The ground-state spin of spins 1 on a polyhedron of 8 triangles and 6 quadrilaterals

All 12 sites have spin s = 1. H = Σ J Sᵢ·Sⱼ over 24 bonds:
J = 1 on the path 1–2–…–12, 1–8, 1–11, 2–4, 2–6, 2–7, 3–11, 4–6, 4–12, 5–10, 6–9, 8–10, 8–11, 10–12
Without diagonalizing, which total spin from 0 to 12 has the least energy E(S)? M is the total Sᶻ.

Bounds are rounded outwards (lower ones down, upper ones up). Differences and the percentage come from the printed bounds.

Lieb–Mattis fails on the loop 1–8–11–1, with its 3 antiferromagnetic bonds. A best collinear state turns 2, 4, 5, 7, 9, 11 down and frustrates 1–8, 2–4, 2–7, 4–5, 8–10, 10–12, for an energy −24 + 2×6 = −12 and |M| = 0.

S(A) sums the spins on the sites A, and a ⊗ b → c gives the sizes of two spins and of their sum. In a coupled state Sᵢ acts as gᵢS(A) (projection theorem), with g = 1 at first. Joining A to B adds the energy K times the product S(A)·S(B), where K = Σ J gᵢgⱼ over the bonds between them:
  Align S(1,3) to 2: g = 1/2.
  Align S(2,11) to 2: g = 1/2.
  Align S(4,10) to 2: g = 1/2.
  Align S(5,12) to 2: g = 1/2.
  Align S(6,8) to 2: g = 1/2.
  Align S(7,9) to 2: g = 1/2.
  S(1,3) with S(2,11), 2 ⊗ 2 → 0: product (0 − 6 − 6)/2 = −6, K = 4×1×(1/2)×(1/2) = 1, energy −6.
  S(6,8) with S(7,9), 2 ⊗ 2 → 0: product (0 − 6 − 6)/2 = −6, K = 4×1×(1/2)×(1/2) = 1, energy −6.
  S(4,10) with S(5,12), 2 ⊗ 2 → 0: product (0 − 6 − 6)/2 = −6, K = 4×1×(1/2)×(1/2) = 1, energy −6.
So min E ≤ −3×6 = −18, with S = 0. A matrix-product state certifies E(0) ≤ −20.117. Any sector with a lower bound above that is out.

Split H − 3.25M into solvable pieces and their symmetry images, whose minima add up to a lower bound. M′ is a piece's own M:
  0.5 S₁·S₂ − 0.5M′ is least at 1 ⊗ 1 → 0: 0.5×(−2) − 0.5×0 = −1; likewise S₃·S₁₁, S₄·S₁₂, S₅·S₁₀, S₆·S₉ and S₇·S₈
  0.25 S₂·S(1,3) − 0.5M′ is least at 1 ⊗ 2 → 1: 0.25×(−3) − 0.5×1 = −1.25 [12 images]
  0.375 S(1,8,11)² − 0.75M′ is least at spin 0: 0.375×0 − 0.75×0 = 0; likewise S(2,3,4)², S(2,6,7)², S(4,5,6)², S(8,9,10)² and S(10,11,12)²
  0.125 S(2,4,6)² − 0.25M′ is least at spin 0: 0.125×0 − 0.25×0 = 0; likewise S(8,10,11)²
Bonds in several pieces get their full J: 0.5 + 2×0.25 = 1 on 1–2; 0.75 + 0.25 = 1 on 1–8, 2–4 (and bonds equivalent by symmetry). The pieces' fields total 0.75 + 5×0.5 = 3.25 on 1, 3, 5, 7, 9, 12; 2×0.75 + 3×0.5 + 0.25 = 3.25 on 2, 4, 6, 8, 10, 11. Subtract the squares' s(s+1) terms, 15. The sum is −6×1 − 12×1.25 − 15 = −36, so at M = S, E(S) ≥ −36 + 3.25S. That reaches −20.117 at S ≈ 4.89, and excludes S ≥ 5.

A moment bound minimizes ⟨H⟩ requiring only ⟨O†O⟩ ≥ 0 for spin polynomials O of a given degree (at degree 3, scalars and vectors on connected sites), and that S² acts as S(S+1) in the moments used. Optimality adds two facts about a sector's lowest state: ⟨[H, Sᵢ·Sⱼ×Sₖ]⟩ = 0, and ⟨[O, [H, O]]⟩ ≥ 0 for O = Σ c Sᵢ·Sⱼ. Certified bounds on E(S) (costs are for S = 0), with a dash where one wasn't run:
S | multiplets | degree 1 (10 moments, <0.1 s) ≥ | degree 2 (232, 0.2 s) ≥ | + optimality (232, 0.4 s) ≥ | + degree 3 (1822, 8 s) ≥ | trial ≤
0 | 4213 | −30.001 | −20.877 | −20.741 | −20.249 | −20.117
1 | 11,298 | −29.813 | −20.816 | −20.685 | −20.191 | −19.726
2 | 15,026 | −29.316 | −20.134 | −20.008 | – | –
3 | 14,938 | −28.325 | −18.748 | – | – | –
4 | 12,078 | −26.715 | −16.662 | – | – | –
The spins not listed are already excluded.

Degree 1 removes none; degree 2 removes S = 3 and 4; optimality removes S = 2; degree 3 removes none. E(0) is enclosed to 0.132 (0.66% of 20.117). The bounds don't decide between S = 0 and 1. The trial energy for S = 1 is 0.391 above that for 0, and E(1) is enclosed to 0.465.

Uncertified, symmetrized ⟨Sᵢ·Sⱼ⟩ at S = 0 in the last relaxation (trial state in brackets), for one bond of each symmetry class: −1.47 (−1.48) on 1–2, −0.74 (−0.73) on 1–8, −0.43 (−0.41) on 2–4.